Two qubits, and two modes with transverse coupling

With Pauli matrices X, Y, Z and untruncated oscillators a and b, in units of a's quantum,
H = Z₁ + Z₂ + a†a + 1.5b†b + 0.4(X₁ + X₂)(a + a†) + 0.4X₁(b + b†).
Bound the ground energy E from below, by sums of squares and by constraints on the ground state's moments.

Bounds are rounded outwards (lower ones down, upper ones up). Gaps and percentages come from the printed numbers, unless stated otherwise.

H is real and commutes with Z₁Z₂(−1)^(a†a + b†b). A Ritz state with up to 8 quanta gives E ≤ −2.17434748, which is S ≈ 0.174 below the uncoupled level at −2.000. Dropping the squares A†A with A = 0.4(X₁ + X₂) + a and 1.5A†A with A = (4/15)X₁ + b leaves −32/75 + Z₁ + Z₂ − 0.32X₁X₂, so E ≥ −2.4522, a gap of 1.6 S.

Any other squares A†A may be dropped too, if what remains acts on the qubits alone. Letting A combine a, a†, b, b† and qubit operators of the same symmetry gives −2.1808, closing 98% of that gap. Further terms in A, the best pair first, with the runners-up in brackets:
Z₁a and Z₁a†: −2.1770, 99% closed (in their place, the pair with Z₁Z₂a would reach about −2.1770 and that with X₁X₂a −2.1773).
iY₁X₂a and iY₁X₂a†: −2.1756, 99.5% closed (in their place, the pair with Z₁b would reach about −2.1758 and that with Z₁Z₂b −2.1760).

Pruned and rounded, such a certificate is H = R + Σ Qᵢⱼvᵢ†vⱼ, with Q positive semidefinite and given by its lower triangle:
v = (X₁, iY₁, Z₁X₂, iZ₁Y₂, a, b, b†, Z₁a, Z₁a†),
Q = [0.51; −0.5, 0.543; 0.01, 0, 0.554; 0, 0.012, −0.5, 0.472; 0, 0, 0, 0, 0.001; 0.297, −0.105, −0.003, 0.003, 0, 1.474; 0.103, −0.105, 0.003, 0.003, 0, 0, 0.026; −0.128, 0.279, 0.274, −0.133, 0, 0.033, −0.006, 0.917; −0.128, 0.121, 0.126, −0.133, 0, 0.006, −0.033, 0, 0.082].
Expanding reproduces H's terms with oscillators, for example:
X₁a: 0.279 + 0.121 = 0.4
X₂a: 0.274 + 0.126 = 0.4
X₁b: 0.297 + 0.103 = 0.4
a†a: 0.001 + 0.917 + 0.082 = 1
b†b: 1.474 + 0.026 = 1.5
iY₁a: 0.128 − 0.128 = 0
iY₂a: 0.133 − 0.133 = 0
iY₁b: 0.105 − 0.105 = 0
Z₁X₂b: −0.003 + 0.003 = 0
iZ₁Y₂b: −0.003 + 0.003 = 0
What remains is R = −2.187, so E ≥ −2.187. This short version closes 95% of the first gap.

Allowing every A that is linear in the oscillators is the same as minimizing ⟨H⟩ over moments of degree 2 with all ⟨A†A⟩ ≥ 0, and gives −2.174382. An eigenstate also has ⟨[H, O]⟩ = 0, which that optimum violates. Of the most violated cases, these four gain most, with shares from unrounded bounds:
[H, X₁X₂b²] = −0.8X₂b − 3X₁X₂b² + 2i(X₁Y₂b² + Y₁X₂b²) has the mean 0.0041. Imposed alone, it closes 3.4% of what is left.
[H, X₁X₂ab] = −0.4(X₂a + X₁b + X₂b) − 2.5X₁X₂ab + 2i(X₁Y₂ab + Y₁X₂ab) has the mean −6.8e-4. Imposed alone, it closes under 1% of what is left.
[H, X₂b] = −0.4X₁X₂ − 1.5X₂b + 2iY₂b has the mean −3.6e-4. Imposed alone, it closes under 1% of what is left.
[H, iZ₁Y₂b] = 0.4Y₁Y₂ + 2Z₁X₂b − 1.5iZ₁Y₂b + 0.8(Y₁Y₂ab + Y₁Y₂a†b − Z₁Z₂ab − Z₁Z₂a†b + Y₁Y₂b² + Y₁Y₂b†b) has the mean 4.1e-4. Imposed alone, it closes under 1% of what is left.
A ground state has ⟨O†[H, O]⟩ ≥ 0 as well, since O cannot lower its energy. The cases that limit the fourth moments are
O = a²: ⟨0.8(X₁a†²a + X₂a†²a) + 2a†²a²⟩ ≤ 0.
O = ab: ⟨0.4(X₁a†b†a + X₁a†b†b + X₂a†b†b) + 2.5a†b†ab⟩ ≤ 0.
O = b²: ⟨0.8X₁b†²b + 3b†²b²⟩ ≤ 0.

In the table O runs over the products whose commutator fits the degree, and ⟨Oᵢ†[H, Oⱼ]⟩ is a positive matrix.
constraints | moments | lower bound | gap/S | time
degree 2: squares | 65 | −2.174382 | 2.0e-4 | 20 ms
and [H, O] | 65 | −2.174365 | 1.0e-4 | 20 ms
and O†[H, O] | 65 | −2.174364 | 9.5e-5 | 70 ms
degree 4: squares alone | 291 | −2.174382 | 2.0e-4 | 0.2 s
and O†[H, O] for O = a², ab, b² | 291 | −2.1743491 | 9.3e-6 | 0.3 s
and [H, O] | 291 | −2.17434814 | 3.8e-6 | 0.4 s
and O†[H, O] | 291 | −2.17434752* | 2.3e-7 | 1 s
*Proved, but the solver was too inaccurate to tell whether these constraints give more.
Squares of degree 4 alone gain nothing, as their quartic terms cannot cancel. The solver's residuals are bounded with the ground state's ‖aᵏψ‖ ≤ 0.8ᵏ and ‖bᵏψ‖ ≤ (4/15)ᵏ, which follow from taking those powers for O. Maximizing ⟨H⟩ under the last row's constraints gives E ≤ −2.1743474 with no trial state.

With ⟨H⟩ held below the Ritz bound, the sixth row encloses these moments of the equal mixture of ground states:
moment | first row's optimum (uncertified) | proved
⟨Z₁⟩ | −0.920 | [−0.9201, −0.9199]
⟨Z₂⟩ | −0.949 | [−0.9491, −0.9490]
⟨X₁a⟩ | −0.192 | [−0.1921, −0.1920]
⟨X₂a⟩ | −0.185 | [−0.1849, −0.1848]
⟨X₁b⟩ | −0.128 | [−0.1282, −0.1281]
⟨a²⟩ | 0.151 | [0.1507, 0.1508]
⟨a†a⟩ | 0.072 | [0.0721, 0.0722]
⟨b†b⟩ | 0.018 | [0.0177, 0.0178]